A ring of 17 squares around 1/6 of a flux quantum

· · · · A B
C D E F G ·
H ○ ○ ○ I ·
J ○ ○ K L ·
M N O P · ·
Q · · · · ·

A flux f = 1/6 threads the hole ○, and the lettered unit squares are field-free, with Neumann walls. Bound the lowest eigenvalue λ₁ of the continuum magnetic Laplacian.

Bounds, including those on the difference between two levels, are rounded outwards (lower ones down, upper ones up). Gaps and that difference come from the printed bounds.

For an upper bound, let ψ have constant modulus, and let its phase change only across the strips from the hole to the outside: D, E, F, H, I, J, N and O of length 1; KL and KP of length 2. They cross at right angles in K, and add like resistors, to Σ1/length = 9, so λ₁ ≤ (π/3)²/(17×9) ≤ 0.00717.

From below, split ψ into its means on the squares and a remainder, which costs at least π². That gives 1/λ₁ ≤ 1/a + 1/π², where a is the lowest level of the squares' graph Laplacian, with the phase π/3 on MN. Less 0.00459, that matrix has these Gaussian pivots:

square | neighbours | diagonal | pivot
A | B G | 1.99541 | 1.995
B | A | 0.99541 | 0.494
C | D H | 1.99541 | 1.995
D | C E | 1.99541 | 1.494
E | D F | 1.99541 | 1.326
F | E G | 1.99541 | 1.241
G | A F I | 2.99541 | 1.181
H | C J | 1.99541 | 1.155
I | G L | 1.99541 | 1.123
J | H M | 1.99541 | 1.109
K | L P | 1.99541 | 1.995
L | I K | 1.99541 | 0.587
M | J N Q | 2.99541 | 2.070
N | M O | 1.99541 | 1.512
O | N P | 1.99541 | 1.334
P | K O | 1.99541 | 0.285
Q | M | 0.99541 | 5.8×10⁻⁵

All 17 are positive, so a > 0.00459 and λ₁ ≥ 0.00458. On Crouzeix–Raviart triangles of diameter h:

h | edges | Liu's bound | linear Ritz | gap/Ritz | time
1 | 119 | 0.00514 | 0.00624 | 18% | 20 ms
1/2 | 442 | 0.00540 | 0.00585 | 7.7% | 30 ms
1/4 | 1700 | 0.00552 | 0.00570 | 3.2% | 70 ms
1/8 | 6664 | 0.005572 | 0.005643 | 1.3% | 0.3 s

Given Liu's bound on a higher level, Lehmann–Goerisch with quartic elements encloses two.

f | graph bound | given | λ₁ | λ₂ | strips' bound
1/10 | 0.00164 | λ₃ ≥ 0.246 | 0.002022 to 0.002023 | 0.1410 to 0.1411 | π²/3825 ≤ 0.00259
1/6 | 0.00458 | λ₃ ≥ 0.261 | 0.005606 to 0.005607 | 0.1266 to 0.1267 | π²/1377 ≤ 0.00717
1/5 | 0.00659 | λ₃ ≥ 0.27 | 0.008060 to 0.008061 | 0.1185 to 0.1186 | 4π²/3825 ≤ 0.0104
3/10 | 0.0146 | λ₃ ≥ 0.295 | 0.01801 to 0.01802 | 0.09406 to 0.09407 | π²/425 ≤ 0.0233
2/5 | 0.0258 | λ₃ ≥ 0.316 | 0.03158 to 0.03159 | 0.07103 to 0.07104 | 16π²/3825 ≤ 0.0413
9/20 | 0.0322 | λ₃ ≥ 0.322 | 0.03933 to 0.03934 | 0.06086 to 0.06087 | 9π²/1700 ≤ 0.0523
1/2 | 0.0373 | λ₃ ≥ 0.324 | 0.04479 to 0.04480 | 0.05459 to 0.05460 | π²/153 ≤ 0.0646

At f = 1/2 they avoid crossing by 0.00979 to 0.00981, and the lower quartic state has these probabilities, in percent and uncertified:

   ·    ·    ·    · 12.1 12.9
 1.1  2.8  5.5  8.6 10.8    ·
 0.2    ○    ○    ○ 10.3    ·
 0.2    ○    ○  8.5  9.7    ·
 1.1  2.5  5.0  7.2    ·    ·
 1.5    ·    ·    ·    ·    ·